The saturation field of the spin-2 XX chain with biquadratic exchange

Each site n ∈ ℤ has a spin Sₙ of length 2 (ħ = 1), and

H = H₀ − h Sᶻ_total, with H₀ = Σₙ [SˣₙSˣₙ₊₁ + SʸₙSʸₙ₊₁ − 0.1 (Sₙ·Sₙ₊₁)²].

Bracket h_sat, the least h at which the polarized state is a ground state.

Bounds, and their ratios to the one-magnon threshold h₁, are rounded outwards (lower ones down, upper ones up). Those ratios and the excesses come from the printed numbers.

The polarized state has ⟨H₀⟩ = −1.6 per site. A magnon (one spin lowered by a step) of momentum k costs h + T(k), with T(k) = 1.6 + 2.4 cos k.

With u = cos k, h + T = h + 2.4u + 1.6. This is h + 4 at k = 0 and h − 0.8 at k = π. Over all k, the largest root in h occurs at k = π. Below it a magnon lowers the energy, so h_sat ≥ h₁ = 0.8, where h + T = 2.4(u + 1).

N magnons that change H₀ by E prove h_sat ≥ −E/N. A site named twice is lowered twice. On Bloch sums of the magnon pairs S₁S₁, S₁S₂, S₁S₃ and S₁S₄ with momentum 0, H₀ changes by [[0.8, 1.8√6, 0, 0], [1.8√6, 1.9, 2.4, 0], [0, 2.4, 3.2, 2.4], [0, 0, 2.4, 3.2]], with lowest level at most −3.5480, so h_sat ≥ 1.7740, above h₁. Each row below limits the span from the first magnon to the last, in sites, which cramps the larger N.

N | greatest span | states | momentum | mean span | h_sat ≥ | above h₁?
2 | 48 | 49 | 0 | 0.7 | 1.7797 | yes
3 | 24 | 325 | π | 1.1 | 2.2858 | yes
4 | 12 | 455 | 0 | 1.8 | 2.4649 | yes
5 | 8 | 494 | π | 2.7 | 2.5154 | yes
6 | 6 | 449 | 0 | 3.4 | 2.5734 | yes

The six magnons favour S₁S₁S₂S₃S₃S₄ (3.6%), S₁S₂S₂S₃S₄S₄ (3.6%) and S₁S₂S₂S₃S₃S₄ (3.5%), with the rest spread over other configurations. A matrix-product state of bond dimension 16 has ⟨H₀⟩ ≤ −5.53661 and ⟨Sᶻ⟩ ≥ 0.64946 per site, which gives h_sat ≥ (−1.6 + 5.53661)/(2 − 0.64946) ≥ 2.9148.

From above, H is the sum of the translates of

K = Sˣ₁Sˣ₂ + Sʸ₁Sʸ₂ − (1/10) (S₁·S₂)² − h[(1/2) (Sᶻ₁ + Sᶻ₂)],

whose polarized state lies below all its states with 1, 2, 3 and 4 magnons beyond h ≈ 0.800, 2.768, 3.480 and 3.215 respectively (no larger number needs more than the highest of these), so h_sat ≤ 3.480. Longer runs of sites, and added terms that cancel between translates, give these upper bounds:

cluster | equal shares | best terms added | excess over 2.9148 | time
S₁S₂ | 3.480 | 3.480 | 19% | 0.07 s
S₁S₂S₃ | 3.398 | 3.145 | 7.9% | 0.2 s
S₁…S₄ | 3.205 | 3.004 | 3.1% | 2 s

So 2.9148 ≤ h_sat ≤ 3.004, which is 3.6 to 3.8 times h₁. The lower bound comes from the matrix-product state, and the upper from the row S₁…S₄, by separate certificates that are not printed.